The lowest G level of three bosons on a centre of charge 18, by projecting the repulsion

Three identical spinless bosons of unit mass and charge −1 move around a fixed charge Z = 18. In the continuum and in atomic units, H = Σᵢ(pᵢ²/2 − 18/rᵢ) + Σᵢ<ⱼ 1/rᵢⱼ. The sector G has L = 4 and even parity, with multiplets at E₁ ≤ E₂ ≤ …. Enclose E₁.

Bounds and ranges are rounded outwards (lower ends down, upper ends up), with the blocks' levels rounded down. The shares kept and each step's gap come from the printed numbers.

Without repulsion the orbitals lie at −162/n², and G begins with 1s²5g at −330.48; 1s²6g at −328.5. So E₁ ≥ −330.48. As Z → ∞ the lowest level becomes 1s²5g. The hydrogenic Slater integrals of 1s²5g, in units of Z, are F⁰ = 5/8 for 1s²; F⁰ = 0.04000, G⁴ = 325/3265173504 for 1s5g.

For a projector P on pair functions, Cauchy–Schwarz gives 1/r₁₂ ≥ P(P r₁₂ P)⁻¹P (Bazley). With a single function this replaces ⟨1/r₁₂⟩ by 1/⟨r₁₂⟩. At Z = 18 the three pairs of 1s²5g G are:
pair | number | ⟨1/r₁₂⟩ | ⟨r₁₂⟩ | share kept
1s² S | 1 | F⁰ = 11.25 | 0.1215 | 73%
1s5g G | 2 | F⁰ + G⁴/9 = 0.7200 | 1.530 | 91%
Summed over pairs, that keeps 9.54 of a repulsion of 12.7.

Let P cover all pairs from 1s, 5g, so that a boson outside this set feels no repulsion. Lower all omitted orbitals of each l to the first of them, written for instance ≥6g (Fox). This comparison Hamiltonian splits into blocks. The inner block, with all three in the set, has four states, starting at −320.945. The others have infinitely degenerate levels. Here are the lowest few, one for each symmetry of the core, which is named by its largest component:
1s² S + ≥6g: −315.772 − 162/36 ≥ −320.272
1s + ≥2p, ≥4f: −162.000 − 162/4 − 162/16 ≥ −212.625
No such block undercuts −320.945, so E₁ ≥ −320.945.

Next we add hydrogenic shells or compact orbitals r^(l+j) exp(−36r), j = 0, 1, …, whose one-boson levels are also replaced by lower bounds. Compact (1,1) means one s and one p in all. At each step E₁ lies above the lesser of the two block columns, and below full CI in the same orbitals, all verified in interval arithmetic. Gaps are relative to 12.458, the best CI energy's rise above −330.48, and times leave out the integrals and the other moves.
step | added | states | inner block's lowest level | lowest other block | CI | gap | seconds | other moves tried, and their gaps
1 | 1s, 5g | 4 | −320.945 | S + ≥6g at −320.272 | −317.789 | 25% | 0.04 | –
2 | compact (1,1) | 9 | −318.897 | S + ≥6g at −318.224 | −317.856 | 8.4% | 0.01 | 6g: 25%
3 | compact (2,2,1) | 34 | −318.470 | S + ≥6g at −317.797 | −317.922 | 4.4% | 0.02 | 6g: 7.6%
4 | compact (3,3,2,1) | 139 | −318.349 | S + ≥6g at −317.676 | −317.941 | 3.3% | 0.04 | 6g: 3.6%
5 | 6g | 232 | −318.321 | S + ≥7g at −316.483 | −318.009 | 2.5% | 0.06 | compact (5,4,3,2): 2.8%
6 | compact (5,4,3,2) | 576 | −318.262 | S + ≥7g at −316.424 | −318.013 | 2.0% | 0.07 | 7g: 2.4%
7 | compact (7,6,5,4,3) | 3427 | −318.197 | S + ≥7g at −316.359 | −318.014 | 1.5% | 0.3 | 7g: 1.9%
8 | 7g | 4085 | −318.190 | S + ≥8g at −315.584 | −318.020 | 1.4% | 0.3 | –
9 | 8g | 4831 | −318.187 | S + ≥9g at −315.052 | −318.022 | 1.3% | 0.2 | –
Thus −318.187 ≤ E₁ ≤ −318.022, from step 9.

These diagnostics are uncertified, and use unrounded values. The last CI state's repulsion of 12.2 comes mainly from the pair symmetries below. The fourth column is the share that the projection misses in each step's own CI state. The last is how far the lowest inner level, whichever state that then is, falls if this symmetry's repulsion is dropped.
symmetry | pairs | repulsion | missed at steps 1–9 | fall
S | 1.00 | 10.9 | 27%, 6.6%, 3.4%, 2.4%, 2.4%, 1.9%, 1.3%, 1.3%, 1.3% | 10.9
G | 2.00 | 1.28 | 9.2%, 9.2%, 9.2%, 9.2%, 2.6%, 2.6%, 2.6%, 1.7%, 1.3% | 1.35
In all 0.16 is missed, 89% of it in S pairs, against a last gap of 0.165. Traces aside, the CI state (in brackets, the inner block's) has 2.000 (2.000) s and 1.000 (1.000) g bosons, and in unscreened orbitals it includes 96.0% (96.9%) 1s²5g and 3.6% (2.9%) 1s²6g.

The G continuum starts at the lowest S level of two bosons, which a separate calculation puts in [−312.91, −312.90]. So E₁ is bound by 5.11 to 5.29. With the inner block's next level in place of its lowest, the lower bound on E₂ first clears −318.022 at step 3, with −317.797, and reaches −316.630 at step 9, which proves E₂ − E₁ ≥ 1.392.

Beyond first order, Δ = E₁ + (51/50)Z² − 0.70500Z lies in [−0.397, −0.232]. Projection and CI at other charges give:
Z = 6 (1s, 5g–8g + 25 compact): E₁ in [−32.767, −32.725], Δ in [−0.277, −0.235]
Z = 10 (1s, 5g–7g + 25 compact): E₁ in [−95.265, −95.184], Δ in [−0.315, −0.234]